Proving the ground-state spin of a linear bridge between formally t₂g² and t₂g³ ions as the hopping varies

The cluster has eight orbitals and nine electrons, with model parameters in eV:
- ions A and B: orbitals xz, yz and xy at ε = −17.5, with xy raised by 0.3; U = 8, J = 1
- ligand L: orbitals x and y at ε = −6; U = 4, J = 1.2
Each atom has Σ εᵢnᵢ + U Σ nᵢ↑nᵢ↓, plus Kanamori's (U − 5J/2)nᵢnⱼ − 2J Sᵢ·Sⱼ + J(c†ᵢ↑c†ᵢ↓cⱼ↓cⱼ↑ + h.c.) for each pair of its orbitals. The hopping −t Σσ (c†ᵢσ cⱼσ + h.c.) has t = 0.6 for A(xz)–L(x), A(yz)–L(y), B(xz)–L(x) and B(yz)–L(y).

Let H(λ) be this Hamiltonian with every hopping multiplied by λ. E(S) is the finite model's lowest energy with nine electrons and total spin S. Which spin is lowest at each point of 1.6 ≤ λ ≤ 2.4?

Lower bounds are rounded down, intervals where the spin is proved are rounded inwards, and those that contain a crossing outwards. Percentages come from the printed intervals.

Values on a grid prove nothing in between, but each E is a minimum of functions linear in λ, and so is concave. It therefore lies above the chord through any two lower bounds, between their points, and below the straight line ⟨H(λ)⟩ of any one trial state, whose slope is that state's hopping energy per unit λ. The lower bounds below come from verified Cholesky factorizations (the numbers of multiplets are 1344 for S = 3/2 and 216 for S = 5/2; 13 s in all), and the lines from the lowest state at each point, rounded upwards.

λ | E(3/2) ≥ | line above E(3/2) | E(5/2) ≥ | line above E(5/2) | other spins ≥
1.6 | −87.4369 | −85.3593 − 1.2984λ | −87.4736 | −85.3958 − 1.2985λ | −87.3805
2 | −88.0197 | −84.7938 − 1.6128λ | −88.0441 | −84.9521 − 1.5459λ | −87.9418
2.2 | −88.3574 | −84.4797 − 1.7625λ | −88.3640 | −84.7325 − 1.6506λ | −88.2696
2.26 | −88.4644 | −84.3826 − 1.806λ | −88.4639 | −84.6679 − 1.6796λ | −88.3738
2.4 | −88.7242 | −84.152 − 1.905λ | −88.7036 | −84.5201 − 1.743λ | −88.6271

The lines above E(5/2) from λ = 1.6 and 2 meet at λ ≈ 1.79345, at a height of −87.7246. The nearest rival chord, under E(3/2), is at −87.7188 there and clears both ends too, so S = 5/2 on that whole interval. Between λ = 2.2 and 2.26, the chord under E(3/2) minus the line −84.7325 − 1.6506λ above E(5/2) goes from 0.00642 to −0.001544, which gives S = 5/2 from 2.2 up to 2.248. Between λ = 2.4 and 2.26, the chord under E(5/2) minus the line −84.152 − 1.905λ above E(3/2) goes from 0.0204 to −0.0066, which gives S = 3/2 from 2.4 down to 2.295. The points were chosen one at a time, each near the middle of a long stretch that was still open. Using every interval's chords and the lines from its two ends, they decide this much:

point added | proved | share of the range left open
1.6 and 2.4 | S = 5/2 on (1.6, 1.717); S = 3/2 on (2.345, 2.4) | 79%
2 | S = 5/2 on (1.6, 2.112); S = 3/2 on (2.321, 2.4) | 26%
2.2 | S = 5/2 on (1.6, 2.235); S = 3/2 on (2.302, 2.4) | 8.4%
2.26 | S = 5/2 on (1.6, 2.2541); S = 3/2 on (2.2582, 2.4) | 0.51%

The sextet and the quartet cross somewhere in 2.2541 ≤ λ ≤ 2.2582. At λ = 2.26 their lines' slopes are −1.6796 and −1.806, so raising λ favours the quartet.